Two-electron density-matrix bounds for HBeGeH₃, (4e, 6o)

The model geometry is C3v, with these bond lengths in Å: Be–Ge 2.21; Be–H1 1.35; Ge–H2, Ge–H3, Ge–H4 1.54. Angles: Ge–Be–H1 180°, H2–Ge–Be 113°. H is the Coulomb Hamiltonian of 4 electrons in the 6 natural orbitals of a ¹A′ CASSCF/cc-pVDZ solution, with 18 inner orbitals (13 a′, 5 a″) kept full. This finite model is defined by its integrals in double precision, and its lower bounds say nothing about the continuum.

Orbitals (Cs labels; main atomic weights; outer means beyond the valence shells):
1 (a′): σ(Be–Ge); Ge 4p 51%, Be 2s 21%
2 (a′): σ(Be–H1); H1 1s 69%, Be 2s 22%
3 (a′): σ*(Ge–H3); Be 2p 44%, Ge 4p 17%, non-valence 26%
4 (a′): σ*(Be–H1); Be 2s 36%, Be 2p 30%, H1 1s 28%
5 (a′): outer
6 (a″): partly outer

The determinant Φ with occupations |220000⟩ lies at −2092.2726 hartree. E is H's lowest singlet eigenvalue, in millihartree (mEh) from there, and −E will be called the correlation energy. How closely does each positivity condition bound E, and what does it forbid?

Energy bounds are rounded outwards (lower ones down, upper ones up). The gaps and percentages that follow come from the printed numbers, and are rounded down where marked ≥.

⟨H⟩ is linear in the one- and two-electron density matrices (the moments), so its minimum under conditions that every state obeys is a lower bound, here certified in interval arithmetic. The minimizing moments are called the optimum. With annihilators a, occupations n = a†a and their total N, ⟨B†B⟩ ≥ 0 for any linear combination B of monomials aa (D), a†a† (Q) or a†a (G). For aaa (T1) or a†aa (T2), the three-electron terms cancel in ⟨B†B + BB†⟩ ≥ 0. The moments are spin-invariant, and obey the sum rules ⟨X(N − 4)⟩ = ⟨XS_z⟩ = 0 for X = 1 or a†a. So the 4 electrons form 3 singlet and 3 triplet pairs, and the 8 holes 10 and 18. The 237 distinct moments fill blocks of these sizes.
operators | A′ | A″
D, Q, spin 0 | 16 | 5
D, Q, spin 1 | 10 | 5
G, spin 0 | 26 | 10
G, spin 1 | 26 | 10
T1, spin 1/2 | 45 | 25
T1, spin 3/2 | 10 | 10
T2, spin 1/2 | 140 | 76
T2, spin 3/2 | 55 | 35

H couples Φ by V = 72 mEh to a function with occupations |022000⟩ that lies Δ = 696 above it, so those two alone reach about Δ/2 − √(V² + Δ²/4) = −7.4. Full CI (65 ¹A′ functions) gives a state Ψ with the leading weights |220000⟩ 0.973, |022000⟩ 0.0095, |200200⟩ 0.0081, |200002⟩ 0.0042, |200020⟩ 0.0034, |201010⟩ 0.00081 and occupations 1.979, 1.966, 0.021, 0.017, 0.009, 0.008. Ψ proves E ≤ −33.9559 and is numerically exact, so a lower bound's gap to that is its own slack. Among cheaper upper bounds, CISD (31 functions) gives −33.55 and CISDT (53 functions) gives −33.57.

In the ladder, Pauli caps each spin orbital at one electron. An eigenvalue is the least value of a condition's mean square over B with coefficients of norm 1, and the last column has those below −10⁻⁵ of the next two conditions, at each optimum.
conditions | E ≥ | gap | gap over −E | seconds | eigenvalues
D | −613 | 579.0441 | 1705% | 0.04 | Q −1.0, G −2.0
D+Pauli | −613 | 579.0441 | 1705% | 0.04 | Q −1.0, G −2.0
DQ | −49.95 | 15.9941 | 47% | 0.05 | G −0.076, T1 −0.034
DG | −34.616 | 0.6601 | 1.9% | 0.07 | Q −0.0049, T1 −0.0064
DQG | −34.422 | 0.4661 | 1.4% | 0.1 | T1 −0.0034, T2 −0.0079
DQG+T1 | −34.194 | 0.2381 | 0.70% | 0.2 | T2 −0.0027
DQG+T2 | −33.9573 | 0.0014 | 0.0041% | 0.8 | –
DQG+T1+T2 | −33.9572 | 0.0013 | 0.0038% | 0.8 | –

The D+Pauli optimum violates Q, for example on orbital 1 [σ(Be–Ge)]. For B = a†₁↑a†₁↓, B†B = (1−n₁↑)(1−n₁↓) = 1 − n₁↑ − n₁↓ + n₁↑n₁↓ has the mean 0.010 in Ψ, but −0.986 in that optimum. In all, Q closes 97% of the D+Pauli gap. Imposing this inequality alone gives E ≥ −222.5, or 69% of the gain from Q.

The DQ optimum violates G, for example on orbitals 1 [σ(Be–Ge)], 2 [σ(Be–H1)], 3 [σ*(Ge–H3)] and 5 [outer]. Take B₁ = a†₃↓a₁↓, B₂ = a†₁↑a₃↑ and B₃ = a†₂↓a₅↓.
rounded mean of | Ψ | DQ
B₁†B₁ = n₁↓(1−n₃↓) = n₁↓ − n₁↓n₃↓ | 0.989 | 0.982
B₂†B₂ = (1−n₁↑)n₃↑ = n₃↑ − n₁↑n₃↑ | 0.010 | 0.017
B₃†B₃ = (1−n₂↓)n₅↓ = n₅↓ − n₂↓n₅↓ | 0.004 | 0.009
B₁†B₂ = a†₁↓a₃↓a†₁↑a₃↑ = a†₁↑a†₁↓a₃↓a₃↑ | −0.098 | −0.144
B₁†B₃ = a†₁↓a₃↓a†₂↓a₅↓ = a†₁↓a†₂↓a₅↓a₃↓ | 0.010 | 0.095
B₂†B₃ = a†₃↑a₁↑a†₂↓a₅↓ = −a†₂↓a†₃↑a₅↓a₁↑ | −0.002 | 0.000
For B = B₁ + 3B₂ − 3B₃, the last column gives ⟨B†B⟩ = 0.982 + 9×0.017 + 9×0.009 − 6×0.144 − 6×0.095 − 18×0.000 = −0.218, against 0.503 in Ψ. In all, G closes 97% of the DQ gap. Imposing this 3×3 block alone gives E ≥ −45.61, or 28% of the gain from G. All of G on these 4 orbitals gives E ≥ −36.97, or 84% of that gain.

The DG optimum violates Q, for example on orbitals 1 [σ(Be–Ge)], 2 [σ(Be–H1)], 3 [σ*(Ge–H3)] and 4 [σ*(Be–H1)]. Take B₁ = a†₃↑a†₃↓, B₂ = a†₁↑a†₁↓ and B₃ = a†₂↑a†₄↓.
rounded mean of | Ψ | DG
B₁†B₁ = (1−n₃↑)(1−n₃↓) = 1 − n₃↑ − n₃↓ + n₃↑n₃↓ | 0.9885 | 0.9881
B₂†B₂ = (1−n₁↑)(1−n₁↓) = 1 − n₁↑ − n₁↓ + n₁↑n₁↓ | 0.0101 | 0.0097
B₃†B₃ = (1−n₂↑)(1−n₄↓) = 1 − n₂↑ − n₄↓ + n₂↑n₄↓ | 0.0089 | 0.0088
B₁†B₂ = a₃↓a₃↑a†₁↑a†₁↓ = a†₁↑a†₁↓a₃↓a₃↑ | −0.0977 | −0.0970
B₁†B₃ = a₃↓a₃↑a†₂↑a†₄↓ = a†₂↑a†₄↓a₃↓a₃↑ | 0.0000 | 0.0004
B₂†B₃ = a₁↓a₁↑a†₂↑a†₄↓ = a†₂↑a†₄↓a₁↓a₁↑ | 0.0000 | −0.0045
For B = B₁ + 8B₂ + 3B₃, the last column gives ⟨B†B⟩ = 0.9881 + 64×0.0097 + 9×0.0088 − 16×0.0970 + 6×0.0004 − 48×0.0045 = −0.0775, against 0.1518 in Ψ. In all, Q closes 29% of the DG gap. Imposing this 3×3 block alone gives E ≥ −34.587, or 15% of the gain from Q. All of Q on these 4 orbitals gives E ≥ −34.539, or 40% of that gain.

The DQG optimum violates T1, for example on orbitals 1 [σ(Be–Ge)], 3 [σ*(Ge–H3)] and 6 [partly outer]. Take B₁ = a₆↑a₃↓a₃↑ and B₂ = a₆↑a₁↓a₁↑ (braces are anticommutators).
rounded mean of | Ψ | DQG
{B₁†, B₁} = n₃↑n₃↓n₆↑ + (1−n₃↑)(1−n₃↓)(1−n₆↑) = 1 − n₃↑ − n₃↓ − n₆↑ + n₃↑n₃↓ + n₃↑n₆↑ + n₃↓n₆↑ | 0.9843 | 0.9898
{B₂†, B₂} = n₁↑n₁↓n₆↑ + (1−n₁↑)(1−n₁↓)(1−n₆↑) | 0.0142 | 0.0077
{B₁†, B₂} = [n₆↑ + (1−n₆↑)]a†₃↑a†₃↓a₁↓a₁↑ = a†₃↑a†₃↓a₁↓a₁↑ | −0.0977 | −0.0970
In the last column the cross term's size exceeds the Cauchy–Schwarz limit √(0.9898×0.0077) = 0.0873. For B = B₁ + 9B₂, ⟨B†B + BB†⟩ = 0.9898 + 81×0.0077 − 18×0.0970 = −0.1325, against 0.3759 in Ψ. In all, T1 closes 49% of the DQG gap. Imposing this 2×2 block alone gives E ≥ −34.420, or 0.9% of the gain from T1. All of T1 on these 3 orbitals gives E ≥ −34.420, or 0.9% of that gain.

The DQG optimum violates T2, for example on orbitals 1 [σ(Be–Ge)], 3 [σ*(Ge–H3)] and 6 [partly outer]. Take B₁ = a†₁↓a₆↑a₃↑ and B₂ = a†₃↓a₆↑a₁↑.
rounded mean of | Ψ | DQG
{B₁†, B₁} = (1−n₁↓)n₃↑n₆↑ + n₁↓(1−n₃↑)(1−n₆↑) = n₁↓ − n₁↓n₃↑ − n₁↓n₆↑ + n₃↑n₆↑ | 0.9846 | 0.9903
{B₂†, B₂} = n₁↑(1−n₃↓)n₆↑ + (1−n₁↑)n₃↓(1−n₆↑) | 0.0141 | 0.0079
{B₁†, B₂} = −[n₆↑ + (1−n₆↑)]a†₃↑a†₃↓a₁↓a₁↑ = −a†₃↑a†₃↓a₁↓a₁↑ | 0.0977 | 0.0970
In the last column the cross term's size exceeds the Cauchy–Schwarz limit √(0.9903×0.0079) = 0.0884. For B = B₁ − 9B₂, ⟨B†B + BB†⟩ = 0.9903 + 81×0.0079 − 18×0.0970 = −0.1158, against 0.3681 in Ψ. In all, T2 closes 99.7% of the DQG gap. Imposing this 2×2 block alone gives E ≥ −34.420, or 0.4% of the gain from T2. All of T2 on these 3 orbitals gives E ≥ −34.414, or 1.7% of that gain.

The DQG+T1 optimum violates T2, for example on orbitals 3 [σ*(Ge–H3)], 4 [σ*(Be–H1)] and 6 [partly outer]. Take B₁ = a†₄↓a₆↑a₃↑ and B₂ = a†₆↓a₄↑a₃↑.
rounded mean of | Ψ | DQG+T1
{B₁†, B₁} = n₃↑(1−n₄↓)n₆↑ + (1−n₃↑)n₄↓(1−n₆↑) = n₄↓ − n₃↑n₄↓ + n₃↑n₆↑ − n₄↓n₆↑ | 0.00827 | 0.00926
{B₂†, B₂} = n₃↑n₄↑(1−n₆↓) + (1−n₃↑)(1−n₄↑)n₆↓ | 0.00425 | 0.00331
{B₁†, B₂} = −[n₃↑ + (1−n₃↑)]a†₆↑a†₆↓a₄↓a₄↑ = −a†₆↑a†₆↓a₄↓a₄↑ | −0.00585 | −0.00591
In the last column the cross term's size exceeds the Cauchy–Schwarz limit √(0.00926×0.00331) = 0.00554. For B = B₁ + 2B₂, ⟨B†B + BB†⟩ = 0.00926 + 4×0.00331 − 4×0.00591 = −0.00114, against 0.00187 in Ψ. In all, T2 closes 99.5% of the DQG+T1 gap. Imposing this 2×2 block alone gives E ≥ −34.190, or 1.7% of the gain from T2. All of T2 on these 3 orbitals gives E ≥ −34.180, or 5.9% of that gain.

The optima's moments, here and above, are uncertified. In this selection, n with no arrow counts both spins.
rounded mean of | Ψ | DQG+T1+T2 | DQG+T1 | DQG | DQ
n₁ | 1.979 | 1.979 | 1.979 | 1.978 | 1.965
n₂ | 1.966 | 1.966 | 1.965 | 1.965 | 1.956
n₃ | 0.021 | 0.021 | 0.022 | 0.022 | 0.036
n₄ | 0.017 | 0.017 | 0.017 | 0.017 | 0.016
n₅ | 0.009 | 0.009 | 0.009 | 0.009 | 0.019
n₆ | 0.008 | 0.008 | 0.009 | 0.009 | 0.008
a†₃↑a†₃↓a₁↓a₁↑ | −0.098 | −0.098 | −0.096 | −0.097 | −0.144
a†₄↑a†₄↓a₂↓a₂↑ | −0.089 | −0.089 | −0.090 | −0.090 | −0.103
a†₆↑a†₆↓a₂↓a₂↑ | −0.064 | −0.064 | −0.065 | −0.065 | −0.077

So −33.9572 ≤ E ≤ −33.9559. CISD provably holds at least 33.55/34.422 ≥ 97.4% of the correlation energy by DQG, and 33.55/33.9572 ≥ 98.8% by DQG+T1+T2.